A Delsarte–Yudin test of an eigenspace embedding of the block graph of a Steiner system S(2, 3, 19) as a ground state of 1/r⁴ on S¹⁷

N = 57 classical particles lie on the unit sphere in ℝ¹⁸, and r is the chord between two. The energy E sums 1/r⁴ over all 1596 pairs, and E₀ is its minimum. The candidate is the vertices of the block graph of a Steiner system S(2, 3, 19), which is distance-regular with intersection array {24, 12; 1, 9}, projected on the eigenspace 5 of its adjacency matrix and normalized.

Bounds are rounded outwards (lower ones down, upper ones up). Unlike other decimals, differences from a bound (also as percentages) use its printed value.

A vertex has 24, 32 others at graph distances 1, 2. The eigenvalue equation for the inner products t_i at distance i reads 24t₁ = 5, 1 + 11t₁ + 12t₂ = 5t₁, so they are 5/24, −3/16. Their squares sum to 19/6 over all vertices, which confirms the dimension 57/(19/6) = 18.

With t = x·y = 1 − r²/2, a pair has f(t) = 1/(2 − 2t)². The zonal polynomials of S¹⁷ are P₁ = t, P₂ = (18t² − 1)/17, P₃ = (20t³ − 3t)/17, P₄ = (440t⁴ − 120t² + 3)/323, … Decimals are calculated from unrounded values, and then rounded.
t | partners n | f | P₂ | P₃ | P₄
−3/16 | 32 | 64/361 | −47/2176 | 441/17408 | −291/139264
5/24 | 24 | 144/361 | −7/544 | −1535/58752 | −3011/705024
So E/N = ½ Σ n f = 2752/361. The candidate's structure factors S_k = 1 + Σ n P_k are S₁ = 0, S₂ = 0, S₃ = 5795/4896, S₄ = 97603/117504, so it's a 2-design. Any configuration's S_k are sums of squares, and for h = Σ c_k P_k,
2E/N = 57c₀ − h(1) + Σ n (f − h) + Σ_(k≥1) c_k S_k.
A bound needs h ≤ f and c₁, c₂, … ≥ 0.

Interpolating f at its own −3/16, −3/16, 5/24, 5/24 gives Newton coefficients 64/361, 2048/6859, 86016/130321, 1.191, and h = 0.29545 + 0.67358 P₁ + 0.81084 P₂ + 1.0124 P₃. It proves E₀/N ≥ 7.024, and misses the candidate by (c₃S₃)/2 ≈ 0.599.

In an ideal 3-design, the 56 partners would have Σt = −1, Σt² = 13/6, Σt³ = −1. Gauss quadrature puts them at the roots of 228t² + 102t − 7, that is at −0.5078, 0.0605, with weights 7.72, 48.28. Let h touch f nearby. The divided differences of f at −1/2, −1/2, 0, 0 are
order 0: 1/9, 1/9, 1/4, 1/4
order 1: 4/27, 5/18, 1/2
order 2: 7/27, 4/9
order 3: 10/27
Newton's products expand as
t + 1/2 = 1/2 + P₁
(t + 1/2)² = 11/36 + P₁ + (17/18) P₂
(t + 1/2)²t = 1/18 + (2/5) P₁ + (17/18) P₂ + (17/20) P₃
So h = 277/972 + (5/9) P₁ + (289/486) P₂ + (17/54) P₃. The slack f − h = (1/27)(t + 1/2)²t²(13 − 10t)/(1 − t)² is nonnegative on [−1, 1). Hence E₀/N ≥ (57c₀ − h(1))/2 = (57 × 277/972 − 7/4)/2, and
7.246 ≤ E₀/N ≤ 7.624.

These bounds differ by 0.378, which is 38% of the 0.992 saved over random positions. Of the slack, 5.7% comes from t = −3/16, 44.8% from t = 5/24 and 49.5% from S₃. The candidate is not a ground state: numerical descent reaches a verified E/N ≤ 7.318, which is below the candidate's E/N by 0.305, or 81% of the gap. So 7.246 ≤ E₀/N ≤ 7.318.

Lower degrees give 6.75 (degree 1, contacts at −0.018) and 7.09 (degree 2, contacts at −1, 0.021).